Classical Heisenberg spins on the simple cubic lattice, with J₁, J₂, J₄ and J₆

The infinite simple cubic lattice consists of the integer points (x, y, z), with metric R² = x² + y² + z². Each site has a classical unit vector S in three dimensions, and H = Σ J Sᵢ·Sⱼ, counting each pair once, with couplings labelled by symmetry class.

class | R² | example | pairs per site
1 | 1 | (0,0,0) to (1,0,0) | 3
2 | 2 | (0,0,0) to (1,1,0) | 6
4 | 4 | (0,0,0) to (2,0,0) | 3
6 | 6 | (0,0,0) to (2,1,1) | 12

Bound the ground-state energy per site, E₀, for (J₁, J₂, J₄, J₆) = (6, 1, −1, 1), (4, −1, 1, 1), (6, 3, −1, 1) and (−12, 5, 1, 1).

Decimal bounds are rounded outwards (lower ones down, upper ones up). Gaps come from the printed bounds.

The Luttinger–Tisza method relaxes |S| = 1 on every site to ⟨|S|²⟩ = 1 on average. The energy is then a quadratic form in Fourier modes, so E₀ ≥ min λ(k), where λ is Λ = ½ Σ J e^(ik·r), summed over the separations r. Here k·r = ux + vy + wz.
Λ = J₁(cos u + cos v + cos w) + 2J₂(cos u cos v + cos u cos w + cos v cos w) + J₄(cos 2u + cos 2v + cos 2w) + 4J₆(cos 2u cos v cos w + cos u cos 2v cos w + cos u cos v cos 2w)

Symmetric points of the zone give:
k₁ = (0°, 0°, 0°): 3J₁ + 6J₂ + 3J₄ + 12J₆
k₂ = (180°, 0°, 0°): J₁ − 2J₂ + 3J₄ − 4J₆
k₃ = (180°, 180°, 0°): 3J₄ − J₁ − 2J₂ − 4J₆
k₄ = (180°, 180°, 180°): 6J₂ + 3J₄ + 12J₆ − 3J₁

For (6, 1, −1, 1), in terms of each class's mean C = ⟨Sᵢ·Sⱼ⟩, the energy per site is E = 18C₁ + 6C₂ − 3C₄ + 12C₆ ≥ −39. A squared sum of the spins a, b, c, … of a cluster is never negative, and averaging it over the cluster's symmetry images constrains these means. Brackets give the classes of its pairs. Elaborate squares can do better than simple ones, but are listed only where they match the best bound from λ.
On the equilateral triangle a (1,2,0), b (0,0,1), c (2,1,2) [all pairs in class 6], ⟨|a + b + c|²⟩ = 3 + 6C₆, so L₁ = 1 + 2C₆ ≥ 0.
On the square a (0,0,0), b (1,0,0), c (0,1,0), d (1,1,0) [ab, ac, bd, cd in class 1; ad, bc in 2], ⟨|a + b + c + d|²⟩ = 4 + 8C₁ + 4C₂, so L₂ = 1 + 2C₁ + C₂ ≥ 0.
On the rectangle a (0,0,0), b (2,0,0), c (0,1,1), d (2,1,1) [ac, bd in 2; ab, cd in 4; ad, bc in 6], ⟨|b + c − a − d|²⟩ = 4 − 4C₂ − 4C₄ + 4C₆, so L₃ = 1 − C₂ − C₄ + C₆ ≥ 0. So E + 33/2 = (9/2)L₁ + 9L₂ + 3L₃ ≥ 0.
In floating point, λ = 33, −3, −15, −3 at the symmetric points. A numerical search suggests the line k = (180°, 180°, q). Along it, with t = cos q, λ = 6t² − 6t − 15, which is least at t = 1/2, where it is −33/2. The least found is −33/2, at k = (180°, 180°, 60°).
Coplanar spins at azimuth k·r on the site at r, with k = (180°, 180°, 60°), all at polar angle 90° (as whenever none is given), have C = (−1/2, 0, 1/2, −1/2) and E = −33/2. So E₀ = −33/2. Relative to the size of the upper bound, the gaps were 136% (bonds) and 0 (squares). The lower bound used only ⟨|S|²⟩ = 1, so it holds for every mode. The uniform mode has eigenvalue 33, so at magnetization M, E ≥ −33/2 + (99/2)M², and a field h ≥ 99, which adds −hM, saturates the spins.

For (4, −1, 1, 1), E = 12C₁ − 6C₂ + 3C₄ + 12C₆ ≥ −33.
On a (1,−1,−1), b (1,0,0), c (0,1,0), d (2,1,0), e (0,0,1), f (2,0,1) [ab, bc, bd, be, bf, ce, df in 2; cd, ef in 4; ac, ad, ae, af, cf, de in 6], ⟨|2a − 2b + c + d + e + f|²⟩ = 12 − 20C₂ + 4C₄ + 20C₆, so L₄ = 3 − 5C₂ + C₄ + 5C₆ ≥ 0.
On the centred octahedron a (0,0,−1), b (0,−1,0), c (−1,0,0), d (0,0,0), e (1,0,0), f (0,1,0), g (0,0,1) [ad, bd, cd, de, df, dg in 1; ab, ac, ae, af, bc, be, bg, cf, cg, ef, eg, fg in 2; ag, bf, ce in 4], ⟨|a + b + c + 4d + e + f + g|²⟩ = 22 + 48C₁ + 24C₂ + 6C₄, so L₅ = 11 + 24C₁ + 12C₂ + 3C₄ ≥ 0. So E + 13 = (3/4)L₃ + (9/4)L₄ + (1/2)L₅ ≥ 0.
Here λ = 21, 5, −3, −3 at the symmetric points. A numerical search suggests the line k = (2q, 180°, q). Along it, with t = cos q, λ = −32t⁵ − 8t⁴ + 36t³ + 22t² − 13, which is least at t = 0. The least found is −13, at k = (180°, 180°, 90°).
Coplanar spins with k = (180°, 180°, 90°) have C = (−2/3, 1/3, 1/3, −1/3) and E = −13. So E₀ = −13. The gaps were 154% (bonds) and 0 (squares).

For (6, 3, −1, 1), E = 18C₁ + 18C₂ − 3C₄ + 12C₆ ≥ −51.
On the tetrahedron a (−1,−1,−1), b (1,0,0), c (0,1,0), d (0,0,1) [bc, bd, cd in 2; ab, ac, ad in 6], ⟨|a + b + c + d|²⟩ = 4 + 6C₂ + 6C₆, so L₆ = 2 + 3C₂ + 3C₆ ≥ 0. So E + 19 = 9L₂ + (3/2)L₃ + (7/2)L₆ + (3/2)(1 − C₄) ≥ 0.
Here λ = 45, −7, −19, 9 at the symmetric points. The least found is −19, at k₃.
Collinear spins with k = (180°, 180°, 0°) have C = (−1/3, −1/3, 1, −1/3) and E = −19. So E₀ = −19. The gaps were 168% (bonds) and 0 (squares).

For (−12, 5, 1, 1), E = −36C₁ + 30C₂ + 3C₄ + 12C₆ ≥ −81.
On the sites of L₂, ⟨|a − b − c + d|²⟩ = 4 − 8C₁ + 4C₂, so L₇ = 1 − 2C₁ + C₂ ≥ 0.
On a (0,−1,0), b (−1,0,0), c (0,0,0), d (1,0,0), e (0,1,0), f (0,0,1) [ac, bc, cd, ce, cf in 1; ab, ad, af, be, bf, de, df, ef in 2; ae, bd in 4], ⟨|a + b − c + d + e + f|²⟩ = 6 − 10C₁ + 16C₂ + 4C₄, so L₈ = 3 − 5C₁ + 8C₂ + 2C₄ ≥ 0.
On a (0,0,0), b (1,1,0), c (2,1,1), d (1,2,1), e (0,0,2) [ab, bc, bd, cd in 2; ae in 4; ac, ad, be, ce, de in 6], L₉ = ⟨|a + b + c + d + e|²⟩ = 5 + 8C₂ + 2C₄ + 10C₆ ≥ 0. So E + 731/30 = (1/3)L₆ + 17L₇ + (2/5)L₈ + (11/10)L₉ ≥ 0.
Here λ = 9, −23, 1, 81 at the symmetric points. A numerical search suggests the line k = (q, 0, 0). Along it, with t = cos q, λ = 10t² + 16t − 17, which is least at t = −4/5, where it is −117/5. The least found is −117/5, at k = (143.1°, 0°, 0°). A grid of N steps along each reciprocal period misses at most B(2π/N)²/8, where B sums bounds on Λ's second derivatives in those phases. With B = 180, the grids N = 8, 64, 8192 (refined only where needed, in interval arithmetic) have the least λ = −23.3137, −23.3927, −117/5, and so prove E₀ ≥ −37.2, −23.61, −23.4001, in 0.2 s.
Coplanar spins with k = (143.1°, 0°, 0°) have C = (0.4001051, −0.1997898, 0.7596637, −0.4401261) and E ≤ −23.3999. So −23.4001 ≤ E₀ ≤ −23.3999. The gaps were 246% (bonds), 4.1% (squares) and 0.00085% (Luttinger–Tisza, all from the grid and rounding).